Three-spin clusters in a Heisenberg magnet on a strip of four triangles

Site i has spin sᵢ and spin vector Sᵢ (ħ = 1). Enclose the lowest eigenvalue E₀ of
  (a) H = S₁·S₂ + S₁·S₃ + S₂·S₃ + 4S₂·S₄ + 4S₃·S₄ + 4S₃·S₅ + S₄·S₅ + S₄·S₆ + S₅·S₆, with all spins 1/2
  (b) H = 3S₁·S₂ + 5S₁·S₃ + 3S₂·S₃ + 5S₂·S₄ + 6S₃·S₄ + 5S₃·S₅ + 6S₄·S₅ + 3S₄·S₆ + 6S₅·S₆, with all spins 1/2
  (c) H = 4S₁·S₂ + 4S₁·S₃ + S₂·S₃ + 4S₂·S₄ + 4S₃·S₄ + 4S₃·S₅ + S₄·S₅ + 4S₄·S₆ + 4S₅·S₆, with all spins 1/2

Bounds are rounded outwards (lower ones down, upper ones up). Percentages come from the rounded numbers as printed.

(a) Giving each term its own lowest eigenvalue, E₀ ≥ −27/2. On the doublets of three spins ½, the swaps 2Sᵢ·Sⱼ + ½ act as reflections in mirrors 60° apart. So a cluster with couplings u, v, w has the levels −(u + v + w)/4 ± R/2, with R² = u² + v² + w² − uv − uw − vw, and a quartet at (u + v + w)/4. Split H into these parts:
  S₁·S₂ + S₂·S₄ has R² = 1 + 1 − 1 = 1, minimum −1
  S₁·S₃ + S₃·S₅ has R² = 1, minimum −1
  S₂·S₃ + 2S₂·S₄ + 2S₃·S₄ has R² = 1 + 4 + 4 − 2 − 2 − 4 = 1, minimum −7/4
  S₂·S₄ + S₄·S₆ has R² = 1, minimum −1
  2S₃·S₄ + 2S₃·S₅ + S₄·S₅ has R² = 4 + 4 + 1 − 4 − 2 − 2 = 1, minimum −7/4
  S₃·S₅ + S₅·S₆ has R² = 1, minimum −1
The shared terms add up: 1 + 2 + 1 = 4 for S₂·S₄, S₃·S₅; 2 + 2 = 4 for S₃·S₄. So E₀ ≥ −15/2 = −7.5.

For an upper bound, take −2a + 3b − c, where a = (1,2)(3,4)(5,6), b = (1,6)(2,4)(3,5), c = (1,4)(2,5)(3,6) are products of singlets (↑↓ − ↓↑)/√2. Between two of them, Sᵢ·Sⱼ is −3/4 or 3/4 times the overlap if their bonds link i to j in an odd or even number of steps, and otherwise 0. So
  ⟨a|H|a⟩ = (3/4)(−1 − 4 − 1) = −9/2
  ⟨a|b⟩ = −1/4, ⟨a|H|b⟩ = (−3/16)(−1 − 1 + 1 − 4 − 4 − 4 + 1 − 1 − 1) = 21/8
  ⟨a|c⟩ = −1/4, ⟨a|H|c⟩ = (−3/16)(−1 + 1 − 1 + 4 − 4 + 4 − 1 + 1 − 1) = −3/8
  ⟨b|H|b⟩ = (3/4)(−4 − 4) = −6
  ⟨b|c⟩ = 1/4, ⟨b|H|c⟩ = (3/16)(1 + 1 + 1 − 4 − 4 − 4 + 1 + 1 + 1) = −9/8
  ⟨c|H|c⟩ = (3/4)(0) = 0
and ⟨H⟩ = [4·(−9/2) − 12·(21/8) + 4·(−3/8) + 9·(−6) − 6·(−9/8)]/[4 − 12·(−1/4) + 4·(−1/4) + 9 − 6·(1/4) + 1] = −393/58 ≤ −6.7758.

Hence −7.5 ≤ E₀ ≤ −6.7758, a gap of 11% of the trial energy's depth below the spectrum's mean (at 0). Numerically (uncertified) E₀ ≈ −6.8116, so the lower bound has 95% of the slack.

(b) Term by term, E₀ ≥ −63/2. Split H into these parts:
  2S₁·S₂ + 4S₁·S₃ has R² = 4 + 16 − 8 = 12, minimum −3/2 − √3
  S₁·S₂ + 2S₂·S₄ has R² = 1 + 4 − 2 = 3, minimum −3/4 − √3/2
  S₁·S₃ + (1/2)S₃·S₅ has R² = 1 + 1/4 − 1/2 = 3/4, minimum −3/8 − √3/4
  3S₂·S₃ + 3S₂·S₄ + 3S₃·S₄ has R² = 9 + 9 + 9 − 9 − 9 − 9 = 0, minimum −9/4
  3S₃·S₄ + 3S₃·S₅ + 3S₄·S₅ has R² = 0, minimum −9/4
  (3/2)S₃·S₅ + 3S₅·S₆ has R² = 9/4 + 9 − 9/2 = 27/4, minimum −9/8 − 3√3/4
  3S₄·S₅ + 3S₄·S₆ + 3S₅·S₆ has R² = 0, minimum −9/4
Here 2 + 1 = 3 for S₁·S₂; 4 + 1 = 5 for S₁·S₃; 2 + 3 = 5 for S₂·S₄; 1/2 + 3 + 3/2 = 5 for S₃·S₅; 3 + 3 = 6 for S₃·S₄, S₄·S₅, S₅·S₆. So E₀ ≥ −21/2 − 5√3/2 ≥ −14.8302.

For an upper bound, take 2a + 3b − c, where a = (1,2)(3,4)(5,6), b = (1,3)(2,4)(5,6), c = (1,6)(2,4)(3,5). So
  ⟨a|H|a⟩ = (3/4)(−3 − 6 − 6) = −45/4
  ⟨a|b⟩ = 1/2, ⟨a|H|b⟩ = (3/8)(−3 − 5 + 3 − 5 − 6 − 6) = −33/4
  ⟨a|c⟩ = −1/4, ⟨a|H|c⟩ = (−3/16)(−3 − 5 + 3 − 5 − 6 − 5 + 6 − 3 − 6) = 9/2
  ⟨b|H|b⟩ = (3/4)(−5 − 5 − 6) = −12
  ⟨b|c⟩ = −1/2, ⟨b|H|c⟩ = (−3/8)(−5 − 5 − 5 − 6) = 63/8
  ⟨c|H|c⟩ = (3/4)(−5 − 5) = −15/2
and ⟨H⟩ = [4·(−45/4) + 12·(−33/4) − 4·(9/2) + 9·(−12) − 6·(63/8) − 15/2]/[4 + 12·(1/2) − 4·(−1/4) + 9 − 6·(−1/2) + 1] = −433/32 ≤ −13.5312.

Hence −14.8302 ≤ E₀ ≤ −13.5312, a gap of 9.6% of the trial energy's depth below the spectrum's mean (at 0). Numerically E₀ ≈ −13.6336, so the lower bound has 92% of the slack.

(c) Term by term, E₀ ≥ −45/2. Split H into these parts:
  4S₁·S₂ + 4S₁·S₃ has R² = 16 + 16 − 16 = 16, minimum −4
  S₂·S₃ + 2S₂·S₄ + 2S₃·S₄ has R² = 1 + 4 + 4 − 2 − 2 − 4 = 1, minimum −7/4
  2S₂·S₄ + 2S₄·S₆ has R² = 4 + 4 − 4 = 4, minimum −2
  2S₃·S₄ + 2S₃·S₅ has R² = 4, minimum −2
  2S₃·S₅ + 2S₅·S₆ has R² = 4, minimum −2
  S₄·S₅ + 2S₄·S₆ + 2S₅·S₆ has R² = 1, minimum −7/4
Here 2 + 2 = 4 for S₂·S₄, S₃·S₄, S₄·S₆, S₃·S₅, S₅·S₆. So E₀ ≥ −27/2 = −13.5.

For an upper bound, take 3a + 3b + 3c − d, where a = (1,2)(3,4)(5,6), b = (1,2)(3,5)(4,6), c = (1,3)(2,4)(5,6), d = (1,5)(2,6)(3,4). So
  ⟨a|H|a⟩ = (3/4)(−4 − 4 − 4) = −9
  ⟨a|b⟩ = 1/2, ⟨a|H|b⟩ = (3/8)(−4 − 4 − 4 + 1 − 4 − 4) = −57/8
  ⟨a|c⟩ = 1/2, ⟨a|H|c⟩ = (3/8)(−4 − 4 + 1 − 4 − 4 − 4) = −57/8
  ⟨a|d⟩ = 1/2, ⟨a|H|d⟩ = (3/8)(−4 − 4 − 4) = −9/2
  ⟨b|H|b⟩ = (3/4)(−4 − 4 − 4) = −9
  ⟨b|c⟩ = 1/4, ⟨b|H|c⟩ = (3/16)(−4 − 4 + 1 − 4 − 4 − 4 + 1 − 4 − 4) = −39/8
  ⟨b|d⟩ = 1/4, ⟨b|H|d⟩ = (3/16)(−4 + 4 − 1 + 4 − 4 − 4 + 1 − 4 − 4) = −9/4
  ⟨c|H|c⟩ = (3/4)(−4 − 4 − 4) = −9
  ⟨c|d⟩ = 1/4, ⟨c|H|d⟩ = (3/16)(−4 − 4 + 1 − 4 − 4 + 4 − 1 + 4 − 4) = −9/4
  ⟨d|H|d⟩ = (3/4)(−4) = −3
and ⟨H⟩ = [9·(−9) + 18·(−57/8) + 18·(−57/8) − 6·(−9/2) + 9·(−9) + 18·(−39/8) − 6·(−9/4) + 9·(−9) − 6·(−9/4) − 3]/[9 + 18·(1/2) + 18·(1/2) − 6·(1/2) + 9 + 18·(1/4) − 6·(1/4) + 9 − 6·(1/4) + 1] = −2145/178 ≤ −12.0505.

Hence −13.5 ≤ E₀ ≤ −12.0505, a gap of 12% of the trial energy's depth below the spectrum's mean (at 0). Numerically E₀ ≈ −12.0633, so the lower bound has over 99% of the slack.